9 + 4 unequal charges on the sphere S² with the Yukawa repulsion exp(−2r)/r

13 classical particles lie on the unit sphere in ℝ³: 9 of kind A with charge q = 1 and 4 of kind B with charge q = 2. A pair at chord distance r has the energy qq′ times exp(−2r)/r. Enclose the lowest total energy E₀.

Bounds are rounded outwards (lower ones down, upper ones up). Unless stated otherwise, gaps come from the printed bounds, and shares of the gap are rounded so that they add up.

Write exp(−2r)/r as f(t), with t = x·y = 1 − r²/2. The zonal polynomials of S² are P₁ = t, P₂ = (3t² − 1)/2, P₃ = (5t³ − 3t)/2, P₄ = (35t⁴ − 30t² + 3)/8, … By the addition theorem, Σ_ij z_i z_j P_k(t_ij) ≥ 0 for any weights z.

First take z = q. Then any h = Σ c_k P_k ≤ f with c₁, c₂, … ≥ 0 gives E₀ ≥ [289c₀ − 25h(1)]/2, as Σq = 17 and Σq² = 25. That is the Delsarte–Yudin problem for M = 289/25 ≈ 11.56 equal particles. If their low multipoles vanished, a particle's partners would have Σ t^j = M⟨t^j⟩ − 1, with the uniform average ⟨t^j⟩, that is −1, 2.8533, −1, 1.312, −1, … The best h of degree m touches f at the nodes t of their Gauss or Radau rule, with weights w, and proves 12.5 Σ w f. The table uses the unrounded t and w.
m | t (w) | f(t) | lower bound
1 | −0.095 (10.56) | 0.03504 | 4.62
2 | −1 (2.55), 0.194 (8.01) | 0.009158, 0.06214 | 6.51
3 | −0.645 (4.89), 0.380 (5.67) | 0.01466, 0.09690 | 7.760
4 | −1 (0.92), −0.463 (4.73), 0.432 (4.9) | 0.009158, 0.01909, 0.1112 | 8.051

A single h touches f at the same t for all pairs, whatever their charges. Instead give pairs of the kinds a and b their own h_ab = c_ab + Σ G_k[a, b] P_k ≤ f. If the matrices G_k are positive semidefinite, each multipole term T_k = ½ Σ_ij q_i q_j G_k[a_i, a_j] P_k(t_ij) is nonnegative, and E is a constant plus Σ_pairs qq′(f − h_ab) + Σ T_k. A certificate of degree 4, checked in interval arithmetic, is
h_AA = 0.107264 + 0.20475 P₁ + 0.17156 P₂ + 0.10061 P₃ + 0.03569 P₄
h_AB = 0.097395 + 0.1721 P₁ + 0.13048 P₂ + 0.06429 P₃ + 0.01767 P₄
h_BB = 0.087136 + 0.14466 P₁ + 0.09924 P₂ + 0.04131 P₃ + 0.00875 P₄
The G_k pass an exact positivity test, with determinants 7.3×10⁻⁷, 5.8×10⁻⁷, 2.3×10⁻⁵, 5.9×10⁻⁸. The constant is qq′c_ab for each pair, less ½q² Σ_k G_k[a, a] for each particle:
E₀ ≥ 36 × 0.107264 + 72 × 0.097395 + 24 × 0.087136 − 4.5 × 0.51261 − 8 × 0.29396 = 8.306783.

Semidefinite programs give the best certificates. The middle columns are the dual optimum's nearest shell with at least 0.05 partners, as t (partners), and are uncertified.
degree | A around A | A around B | B around B | lower bound | seconds
1 | −0.039 (8) | −0.099 (9) | −0.161 (3) | 4.64 | 0.06
2 | 0.273 (6.48) | 0.186 (6.22) | 0.092 (2.69) | 6.57 | 0.07
4 | 0.565 (3.32) | 0.418 (4.27) | 0.254 (1.64) | 8.307 | 0.2
5 | 0.582 (2.76) | 0.431 (4.72) | 0.253 (1.16) | 8.3739 | 0.2
6 | 0.571 (2.91) | 0.44 (4.45) | 0.288 (1.18) | 8.3829 | 0.2
10 | 0.575 (2.71) | 0.439 (4.74) | 0.294 (0.91) | 8.3883 | 0.3
18 | 0.575 (2.7) | 0.439 (4.75) | 0.293 (0.9) | 8.3884 | 0.6

The best of 800 numerical descents (point group C3v) has its nearest pairs in these ranges (up to four in a row).
pairs | t (partners) | energy of all such pairs
A around A | 0.59 to 0.56 (2.67), −0.11 to −0.2 (2.67), −0.26 (0.67), −0.6 (1.33) | 2.66831
A around B | 0.51 to 0.41 (4.5), −0.37 to −0.4 (2.25), −0.8 to −0.84 (1.5), −0.96 (0.75) | 4.91402
B around B | 0.12 (1.5), −0.48 (1.5) | 0.85620
So 8.3884 ≤ E₀ ≤ 8.4386. Relative to the upper bound, the gap is 4.6% with a single h of degree 4, and with matrices 45% at degree 1, 22% at 2, 1.6% at 4, 0.77% at 5, 0.66% at 6, 0.60% at 10 and 0.59% at 18.

From unrounded values, the last gap comes from T₅ (25%), f − h on AB pairs (22%), f − h on BB pairs (18%), T₄ (8%) and other terms, each no larger (27% in all). In the degree-18 certificate, the top eigenvectors of G₁, G₂, …, times the charges, weight a B 1.63, 1.45, 1.19, 0.82, 0.24 times as much as an A, against the charge ratio 2.